Choosing moments to bound the energy of a C₁₁H₁₁ radical with one hexagon in the Hubbard model

The molecule is C₁₁H₁₁, with the SMILES [CH2]C(=C)C=Cc1ccccc1. Its 11 carbons, numbered in that order, have one π orbital each, and the 11 bonds are 1–2–3, 4–5–…–11, 2–4 and 6–11. The Hamiltonian is H = −t Σ hᵢⱼ + U Σ nᵢ↑nᵢ↓, where hᵢⱼ = Σσ (c†ᵢσ cⱼσ + h.c.) hops along a bond. Here t = 1 and U = 3, so energies are in units of t.

E₀ is the lowest energy of this finite lattice model with 11 π electrons. Which of nine families of constraints raise a lower bound on it most cheaply?

Bounds are rounded outwards (lower ones down, upper ones up). Unless stated otherwise, gaps and percentages come from the printed numbers.

The Hückel levels are ±2.166, ±1.825, ±1.292, ±1, ±0.554 and 0, so 11 free electrons leave an open shell, with one in the orbital at 0, at a total of −13.67. With the interaction, the best determinant found gives E₀ ≤ −6.4830, and a Lanczos vector of spin 1/2 over 213,444 determinants gives E₀ ≤ −7.5876. Their difference, 1.1046, serves as the correlation energy.

A ground state chosen with total Sᶻ = ½ makes the matrix ⟨A†B⟩ positive semidefinite for A, B in any list of operators, and has ⟨A†(Σnᵢ − 11)⟩ = ⟨A†(Sᶻ − ½)⟩ = 0, so the least ⟨H⟩ under these conditions is a lower bound. The first list has 1, cᵢσ, nᵢ, nᵢ↑nᵢ↓, cᵢ↑cᵢ↓, the spins Sᵢ and their adjoints. Averaging over particle–hole conjugation and the four permutations of the atoms that preserve H leaves 269 unknown moments, and the bound is −13.6745, which up to rounding is no better than dropping the interaction. No state has the optimal moments found. They make atom 2 empty, single and double with probabilities p₀ = 0.000, p₁ = 1.000 and p₂ = 0.000, for which Cauchy–Schwarz limits √(⟨h₁₂⟩² + ⟨h₂₃⟩² + ⟨h₂₄⟩²) to √(8p₁)(√p₀ + √p₂) = 0.00, yet they have √(1.291² + 1.291² + 0.807²) = 2.00.

At atom 2 the equations of motion are
  [c₂↑, H] = −c₁↑ − c₃↑ − c₄↑ + 3n₂↓c₂↑,
  [n₂↓c₂↑, H] = 3n₂↓c₂↑ − (n₂↓c₁↑ − S⁻₂c₁↓ + c†₁↓c₂↑c₂↓) − (n₂↓c₃↑ − S⁻₂c₃↓ + c†₃↓c₂↑c₂↓) − (n₂↓c₄↑ − S⁻₂c₄↓ + c†₄↓c₂↑c₂↓).
They suggest some of these nine candidates, each taken together with adjoints, spin-rotated images and i ↔ j:
- Hubbard operators: nᵢ↓cᵢ↑ on the 11 atoms
- bond hops: c†ᵢσ cⱼσ′ on the 11 bonds
- spin-dressed electrons: Sᶻᵢcⱼ↑ + S⁻ᵢcⱼ↓ on the 11 bonds
- pair-dressed holes: c†ⱼ↓cᵢ↑cᵢ↓ on the 11 bonds
- spin twists: Sᵢ×Sⱼ on the 11 bonds
- spin-dressed Hubbard operators: Sᶻᵢ(nⱼ↓ − ½)cⱼ↑ + S⁻ᵢ(nⱼ↑ − ½)cⱼ↓ on the 11 bonds
- distant charge dressings: nᵢcₖ↑ on the 13 pairs i, k two bonds apart
- three-site density matrices: ρ ⪰ 0 on the 13 connected triples
- four-site density matrices: ρ ⪰ 0 on the 15 connected sets of four

Each round tries every candidate left. The table gives the share of the remaining gap that it closes, and in brackets the moments that it adds. Of those that close at least 2% and a third of the round's largest share, the best per added moment is kept. A row ends when its family is kept, and too large means over 3500 moments. We stop after six rounds. Figures for sets whose bounds aren't printed use unrounded values.

candidate | round 1 | round 2 | round 3 | round 4 | round 5 | round 6
Hubbard operators | 88% (93)
bond hops | 85% (360) | 3% (346) | 13% (307) | 8% (396) | 9% (396) | 4% (324)
spin-dressed electrons | 0% (236) | 56% (313)
pair-dressed holes | 49% (208) | 7% (292) | 3% (461) | 2% (461) | 1% (624) | 9% (507)
spin twists | 0% (114) | 0% (114) | 9% (105)
spin-dressed Hubbard operators | 0.2% (251) | 22% (313) | 21% (446) | 29% (437)
distant charge dressings | 5% (263) | 6% (336) | 5% (565) | 6% (565) | 9% (713) | 10% (644)
three-site density matrices | 75% (720) | 22% (675) | 25% (573) | 18% (540) | 25% (462)
four-site density matrices | too large | too large | too large | too large | too large | too large

round | added | moments | largest block | seconds for the kept set | E₀ ≥ | gap/correlation energy
1 | Hubbard operators | 362 | 16 | 0.1 | −8.2945 | 64%
2 | spin-dressed electrons | 675 | 30 | 0.6 | −7.8974 | 28%
3 | spin twists | 780 | 30 | 0.9 | −7.8691 | 25%
4 | spin-dressed Hubbard operators | 1217 | 44 | 1.7 | −7.7875 | 18%
5 | three-site density matrices | 1679 | 44 | 6.3 | −7.7370 | 14%
6 | pair-dressed holes | 2186 | 58 | 13 | −7.7241 | 12%

The spin-dressed electrons work together with the Hubbard operators: they raise the bound by under 0.001 in round 1, but by 0.3971 in round 2. Once the Hubbard operators are in, the gain from bond hops falls from 5.168 to 0.024. Leaving one family out of the final set multiplies its gap by 3.0 (Hubbard operators), 2.1 (spin-dressed electrons), 1.00 (spin twists), 1.38 (spin-dressed Hubbard operators), 1.44 (three-site density matrices) and 1.09 (pair-dressed holes).

Here are some uncertified moments of the optima found, beside the symmetry-averaged trial state's. Spin correlations are left out where the energy needn't fix them yet.

moment | round 1 | round 2 | round 6 | trial state
⟨n₁↑n₁↓⟩ | 0.058 | 0.070 | 0.075 | 0.077
⟨n₂↑n₂↓⟩ | 0.152 | 0.148 | 0.152 | 0.151
⟨n₄↑n₄↓⟩ | 0.104 | 0.119 | 0.128 | 0.130
⟨n₅↑n₅↓⟩ | 0.107 | 0.122 | 0.129 | 0.130
⟨n₆↑n₆↓⟩ | 0.138 | 0.148 | 0.157 | 0.162
⟨h₁₂⟩ | 1.098 | 1.074 | 1.077 | 1.095
⟨h₂₄⟩ | 0.888 | 0.831 | 0.796 | 0.723
⟨h₄₅⟩ | 1.220 | 1.307 | 1.359 | 1.407
⟨h₅₆⟩ | 0.923 | 0.851 | 0.813 | 0.731
⟨h₆₇⟩ | 1.018 | 1.043 | 1.069 | 1.093
⟨S₁·S₂⟩ | – | −0.315 | −0.295 | −0.305
⟨S₂·S₄⟩ | – | −0.203 | −0.151 | −0.116
⟨S₄·S₅⟩ | – | −0.425 | −0.422 | −0.440
⟨S₅·S₆⟩ | – | −0.209 | −0.154 | −0.110

The mean occupations per one-electron orbital, each rounded on its own, are:

level | round 1 | round 2 | round 6 | trial state
−2.166 | 1.949 | 1.920 | 1.926 | 1.914
−1.825 | 1.922 | 1.895 | 1.895 | 1.885
−1.292 | 1.859 | 1.864 | 1.867 | 1.860
−1.000 | 1.794 | 1.819 | 1.833 | 1.848
−0.554 | 1.558 | 1.673 | 1.696 | 1.749
0.000 | 1.000 | 1.000 | 1.000 | 1.000
0.554 | 0.442 | 0.327 | 0.304 | 0.251
1.000 | 0.206 | 0.180 | 0.167 | 0.152
1.292 | 0.141 | 0.136 | 0.133 | 0.140
1.825 | 0.078 | 0.105 | 0.105 | 0.116
2.166 | 0.051 | 0.080 | 0.074 | 0.086

With the multipliers checked in interval arithmetic, the families kept give −7.7241 ≤ E₀ ≤ −7.5876. For other values of U, here is the bracket with the first list and Hubbard operators, and the share of it that one more family closes. Families that would need 1800 moments or more in the original model are left out.

U | 1 | 2 | 4 | 8 | 16
E₀ ≤ | −11.250 | −9.224 | −6.311 | −3.570 | −1.854
E₀ ≥ | −11.387 | −9.651 | −7.219 | −4.590 | −2.544
bond hops | <0.1% | 2% | 4% | 3% | 2%
spin-dressed electrons | 57% | 59% | 54% | 54% | 57%
pair-dressed holes | 15% | 9% | 6% | 4% | 2%
spin twists | 0% | 0% | 0% | 0% | 0%
spin-dressed Hubbard operators | 14% | 18% | 26% | 49% | 59%
distant charge dressings | 17% | 10% | 4% | 1% | 0.1%
three-site density matrices | 25% | 22% | 23% | 33% | 46%